An off-centre donor in a parabolic dot

The confinement has ω_x = 0.5, ω_y = 0.5 and ω_z = 0.5. In effective atomic units and without spin, H = ½p² + 0.125x² + 0.125y² + 0.125(z − 1)² − 1/r. Enclose E, the lowest level with L_z = m = 0, in the 3D continuum.

Bounds, including intermediate ones, are rounded outwards (lower ones down, upper ones up), and each ε up to which W ≥ 0 is proved is rounded down. Gaps and percentages come from the printed numbers.

Expanded, H = H₀ − 1/r with H₀ = ½p² + 0.125ρ² + 0.125z² − 0.25z + 0.125, where ρ² = x² + y². Its transverse frequency is 0.5. Its spectrum in the sector starts at E₀ = 0.5 + 0.5·0.5 = 0.75.

Dropping the harmonic terms leaves the Coulomb level n = 1, so E ≥ −1/2. Giving 0.39p² to the attraction puts its level n = 1 at −0.5/0.78. Then H₀ − 0.39p² starts at 0.75·√0.22 ≥ 0.3517. Together, E ≥ −0.2894. From above, the trial function e^(−λr) with nℓ = 1s has ⟨H⟩ = 0.5λ² − λ + 0.125 + 0.375/λ², and λ = 1.3 gives E ≤ −0.1081.

To prove E ≥ ε, show that H − ε has no negative eigenvalue. For a share t of the kinetic energy, write H − ε = [t(p² + λ²)/2 − 1/r] + W. The bracket is diagonal in the Sturmians, which are Coulomb functions with the common exponent λ and ⟨1/r⟩ = 1. Its entries are tλn − 1, with n = radial nodes + ℓ + 1, so only the first few are negative. If W ≥ 0, then W ≥ WP(PWP)⁻¹PW for any projector P (Aronszajn), and with P on a few Sturmians that leaves a finite matrix. For one function φ, with w = ⟨s, Wφ⟩ on each Sturmian s, the determinant changes sign, so that one negative eigenvalue is lifted, if ⟨φ, Wφ⟩ + Σw²/(tλn − 1) < 0. Sturmians left out of a table have w = 0.

Take t = 0.584, λ = 1.5 and ε = −0.1757. Then H₀ − 0.292p² starts at 0.75·√0.416 ≥ 0.48373. That is at least ε + tλ²/2 = 0.4813, so W ≥ 0. For the single Sturmian φ with nℓ = 1s,
  Wφ = [0.624/r − 0.8243 + 0.125ρ² + 0.125z² − 0.25z]φ.
The table has each operator's element between s and φ at λ = 1. By scaling, w is their sum with the weights −0.8243/1.5 ≈ −0.54953, 0.125/1.5³ ≈ 0.037037, 0.125/1.5³ ≈ 0.037037 and −0.25/1.5² ≈ −0.11111, plus 0.624 for s = φ.
s (nℓ) | overlap | ρ² | z² | z | w | tλn − 1 | w²/(tλn − 1)
1s | 1 | 2 | 1 | 0 | 0.18558 | −0.124 | −0.27774
2s | −√2/2 | −3√2 | −3√2/2 | 0 | 0.15287 | 0.752 | 0.031076
2p | 0 | 0 | 0 | √2 | −0.15713 | 0.752 | 0.032832
3s | 0 | 2√3 | √3 | 0 | 0.19245 | 1.628 | 0.022750
3p | 0 | 0 | 0 | −√2/2 | 0.078567 | 1.628 | 0.0037916
3d | 0 | −√6 | √6 | 0 | 0 | 1.628 | 0
4s | 0 | −1 | −1/2 | 0 | −0.055556 | 2.504 | 0.00123
4d | 0 | 1 | −1 | 0 | 0 | 2.504 | 0
The last column and ⟨φ, Wφ⟩ = 0.18558 add up to −4.8e-4 < 0. That lifts the bracket's only negative entry, so E ≥ −0.1757.

A mixture φ = Σ c·s does better, at t = 0.38, λ = 2 and ε = −0.171. Then H₀ − 0.19p² starts at 0.75·√0.62 ≥ 0.59055. That covers ε + tλ²/2 = 0.589. With ⟨X⟩ for ⟨s, Xφ⟩ at λ = 2,
  w = ⟨s, Wφ⟩ = 1.24·n·c − 1.704⟨1⟩ + 0.125⟨ρ²⟩ + 0.125⟨z²⟩ − 0.25⟨z⟩.
s (nℓ) | c | ⟨1⟩ | ⟨ρ²⟩ | ⟨z²⟩ | ⟨z⟩ | w | tλn − 1 | w²/(tλn − 1)
1s | 20 | 11.7678 | 7.65165 | 3.82583 | 0.353553 | 6.0940 | −0.24 | −154.74
2s | −5 | −12.0711 | −19.3566 | −9.67830 | −0.750000 | 4.7273 | 0.52 | 42.976
2p | 1 | 1.0000 | 0.75000 | 1.1250 | 10.821 | −1.6949 | 0.52 | 5.5244
3s | 0 | 3.0619 | 20.908 | 10.454 | 0.61237 | −1.4503 | 1.28 | 1.6433
3p | 0 | −0.50000 | −1.1250 | −1.6875 | −8.5355 | 2.6343 | 1.28 | 5.4215
3d | 0 | 0 | −11.536 | 11.536 | 0.86603 | −0.21651 | 1.28 | 0.0366
4s | 0 | 0 | −10.455 | −5.2275 | −0.17678 | −1.9161 | 2.04 | 1.7997
4p | 0 | 0 | 0.71151 | 1.0673 | 1.9764 | −0.27175 | 2.04 | 0.0362
4d | 0 | 0 | 7.8033 | −7.8033 | −0.35355 | 0.088388 | 2.04 | 0.00383
5s | 0 | 0 | 1.9764 | 0.98821 | 0 | 0.37058 | 2.8 | 0.0490
5p | 0 | 0 | −0.167705 | −0.251558 | 0 | −0.052408 | 2.8 | 9.81e-4
Here Σ cw = 96.55 and the last column sums to −97.25. Their total is negative, so E ≥ −0.171.

Now P takes all Sturmians with n ≤ N. The upper bound is Rayleigh–Ritz's in the same shells, with its own λ, and both are checked in interval arithmetic.
N | functions | λ | t | lower | upper | gap/binding | seconds, given λ
1 | 1 | 1.5 | 0.584 | −0.1754 | −0.108 | 0.074 | 0.01
2 | 3 | 2 | 0.38 | −0.1697 | −0.152 | 0.019 | 0.01
3 | 6 | 2.4 | 0.279 | −0.1678 | −0.1635 | 0.0047 | 0.01
5 | 15 | 2.4 | 0.2789 | −0.166502 | −0.166355 | 1.6e-4 | 0.02
7 | 28 | 2.4 | 0.2789 | −0.1664504 | −0.1664422 | 8.9e-6 | 0.03
10 | 55 | 3 | 0.1872 | −0.16644631 | −0.16644616 | 1.6e-7 | 0.04
The binding energy obeys 0.91644616 ≤ E₀ − E ≤ 0.91644631, and relative gaps use its lower end. The earlier lower bounds fall short of the best upper one by 36% (free atom), 13% (shared kinetic energy), 1.0% (one-function projection) and 0.50% (mixture).

Perturbation theory from −1/2 adds 0.5 at first order, and −129/256 (ℓ = 0) and −9/64 (ℓ = 1) at second order. Its total, −0.645, is below the best lower bound by 52% of the binding energy.

Keeping only the lowest angular momenta, at N = 5 and the same λ, with t searched afresh:
max ℓ | its weight in ψ at N = 10 (uncertified) | lower | upper
0 | 0.9619 | −0.1761 | −0.131
1 | 0.0371 | −0.16657 | −0.1649
2 | 9.5e-4 | −0.166517 | −0.16631
3 | 2.0e-5 | −0.166503 | −0.166354

At N = 5 and λ = 2.4, a small t leaves more Sturmians with tλn < 1, and a large t makes W ≥ 0 fail sooner:
t | 1/(tλ) | W ≥ 0 is proved up to ε = | lower
0.03 | 13.9 | 0.6522 | none found
0.07 | 5.95 | 0.5216 | none found
0.2 | 2.08 | 0.0948 | −0.16714
0.2789 | 1.49 | −0.1664 | −0.166502
0.55 | 0.758 | −1.0809 | −1.082

The best Ritz function's moments (uncertified), with the first trial's in brackets, are ⟨1/r⟩ ≈ 1.22 (1.30), ⟨ρ²⟩ ≈ 1.06 (1.18), ⟨z²⟩ ≈ 0.651 (0.592) and ⟨z⟩ ≈ 0.289 (0).

Other levels, bounded the same way:
sector | level | lower | upper | level − E ≥ | ≤
m = 1 | 1 | 0.72259 | 0.72260 | 0.88903 | 0.88905
m = 2 | 1 | 1.33509 | 1.33510 | 1.50153 | 1.50155

The sector's lowest level of H + gz is concave in g, and its slope is the mean ⟨z⟩. So the chords between lower bounds at ±g and E ≤ −0.16644616 enclose that mean.
g | lower at g | lower at −g | mean ≥ | ≤
0.07 | −0.14940451 | −0.19018529 | 0.243 | 0.340
0.007 | −0.16445641 | −0.16850283 | 0.2842 | 0.2939
0.0008 | −0.16621554 | −0.16667796 | 0.2882 | 0.2898